The 3sσ level of LiHe⁴⁺ at R = 1.2 bohr

An electron in ℝ³ has H = −½Δ − 3/r_A − 2/r_B in atomic units, with A and B fixed 1.2 apart. In ξ = (r_A+r_B)/1.2 and η = (r_B−r_A)/1.2, 3sσ has axial angular momentum m = 0, 2 nodes in ξ and no node in η. We enclose the 3sσ eigenvalue E.

Bounds are rounded outwards (lower ones down, upper ones up). Gaps and percentages come from the printed numbers, unless stated otherwise.

At R = 0 the level is the 3s state of charge 5, at −25/18. At large R, 3sσ becomes A's n = 3 parabolic state with n₁ = 2, n₂ = 0, at −1/2.

With E = −(25/18)p², 2r_Ar_B(H−E) splits into
X = −∂(ξ²−1)∂ + p²(ξ²−1) − 6ξ on ξ > 1 and Y = −∂(1−η²)∂ + p²(1−η²) − 1.2η on |η| < 1.
Let α be X's third eigenvalue, and β Y's lowest. Both grow with p, and they cancel at the p of 3sσ. So any p and λ with α ≥ λ ≥ −β prove E ≥ −(25/18)p², and the reverse inequalities prove the reverse.

For a lower bound take p = 0.87 and λ = −0.2, and put ν = 6/2p = 100/29 and x = 1.74(ξ−1). Expand in Laguerre functions, f = e^(−x/2) Σ cₖLₖ(x). X is the diagonal 3.48(k+1/2) − ν(ν−1) − 6, plus D†D with D = x d/dx + x/2 − 71/29. D†D is a sum of squares that link neighbouring k. Dropping the squares that reach k ≥ 4 can only lower X + 0.2. It leaves a diagonal tail ≥ 1.41 and this form, exact in the proof and rounded here:
−12.50c₀² − 9.022c₁² − 5.542c₂² − 2.062c₃² + (2.448c₀ + c₁)² + (1.448c₁ + 2c₂)² + (0.4483c₂ + 3c₃)².
Gaussian elimination, here and below on the exact form, gives the pivots −6.51 (c₀), −5.00 (c₁), 0.335 (c₂), 1.54 (c₃). Each negative one counts an eigenvalue under λ, and with 2 negative pivots, α ≥ −0.2.

On series Σ (2l+1)uₗPₗ(η) of Legendre polynomials, Y − 0.2 has the form Σ [(2l+1)(l²+l−1.4)uₗ² + 1.2(l+1)(uₗ−uₗ₊₁)² + 0.7569(l+1)(l+2)(uₗ−uₗ₊₂)²/(2l+3)]. Dropping the squares that reach l ≥ 4 leaves a tail ≥ 18.6 and this symmetric 4×4 band matrix:
l | diagonal | to l+1 | to l+2 | pivot
0 | 0.3046 | −1.2 | −0.5046 | 0.305
1 | 6.308 | −2.4 | −0.9083 | 1.58
2 | 29.50 | −3.6 | – | 16.5
3 | 78.71 | – | – | 75.9
With no negative pivot, β ≥ 0.2 and E ≥ −(25/18)(0.87)² ≥ −1.052.

For an upper bound keep every square, but set the coefficients with k ≥ 4 or l ≥ 4 to zero, which can only raise α and β. At p = 0.865, λ = −0.25 and ν = 600/173, X + 0.25 gives
−12.58c₀² − 9.120c₁² − 5.660c₂² − 2.200c₃² + (2.468c₀ + c₁)² + (1.468c₁ + 2c₂)² + (0.4682c₂ + 3c₃)² + (−0.5318c₃)²,
with pivots −6.49 (c₀), −5.03 (c₁), 0.275 (c₂), −0.101 (c₃), so α < −0.25. Y − 0.25 gives Σ [(2l+1)(l²+l−1.45)uₗ² + 1.2(l+1)(uₗ−uₗ₊₁)² + 0.748225(l+1)(l+2)(uₗ−uₗ₊₂)²/(2l+3)], which is about −0.44 at (u₀, u₁, u₂, u₃) = (18, 4, 1, 0). So β < 0.25 and E < −1.039.

Keeping N Laguerre and L Legendre terms, and tuning p, gives these bounds on E. The spreads are the distances between the two bounds on α, and on β, at the true p.
N | L | α spread | β spread | lower | upper | gap/(−E) | time
0 | 0 | – | – | −1.83 | none | – | 5 ms
4 | 2 | 0.008 | 0.6 | −1.102 | −1.038 | 6.1% | 7 ms
4 | 4 | 0.008 | 0.001 | −1.04205 | −1.04109 | 0.092% | 7 ms
5 | 6 | 0.0009 | 2×10⁻⁷ | −1.041849 | −1.041755 | 0.0090% | 6 ms
6 | 6 | 0.0001 | 2×10⁻⁷ | −1.041832 | −1.041816 | 0.0015% | 9 ms
8 | 6 | 7×10⁻⁶ | 2×10⁻⁷ | −1.04182748 | −1.04182679 | 6.6×10⁻⁵% | 6 ms
10 | 6 | 5×10⁻⁷ | 2×10⁻⁷ | −1.041827265 | −1.041827198 | 6.4×10⁻⁶% | 7 ms
The first row, with no squares, solves 10p + 3/p − 9/p² = 7.2. With long cuts but one whole group of squares omitted, the bound is −1.58 without D†D (52% too low), −1.141 without 1.2(1−η) (9.5% too low) and −1.092 without p²(1−η²) (4.8% too low).

Uncertified, the eigenfunctions of X and Y for 3sσ have ⟨ξ⟩ = 2.998, ⟨ξ²⟩ = 14.13, ⟨η⟩ = 0.390 and ⟨η²⟩ = 0.405. So ⟨1/r_A⟩ = (5/3)(2.998 + 0.390)/(14.13 − 0.405) = 0.411, ⟨1/r_B⟩ = (5/3)(2.998 − 0.390)/(14.13 − 0.405) = 0.317. Their unrounded values give ⟨−½Δ⟩ = 0.826 and, by the virial theorem, dE/dR = 0.18.

Changing the number of η nodes from 0, cuts that reach a gap of 0.01% before rounding give:
level | ξ, η nodes | p | N | L | E
3sσ | 2, 0 | 0.87 | 5 | 5 | [−1.0419, −1.0417]
4pσ | 2, 1 | 0.77 | 5 | 5 | [−0.83229, −0.83226]
5dσ | 2, 2 | 0.63 | 7 | 6 | [−0.54395, −0.54394]
6fσ | 2, 3 | 0.51 | 11 | 6 | [−0.35423, −0.35421]
7gσ | 2, 4 | 0.43 | 16 | 7 | [−0.25698, −0.25696]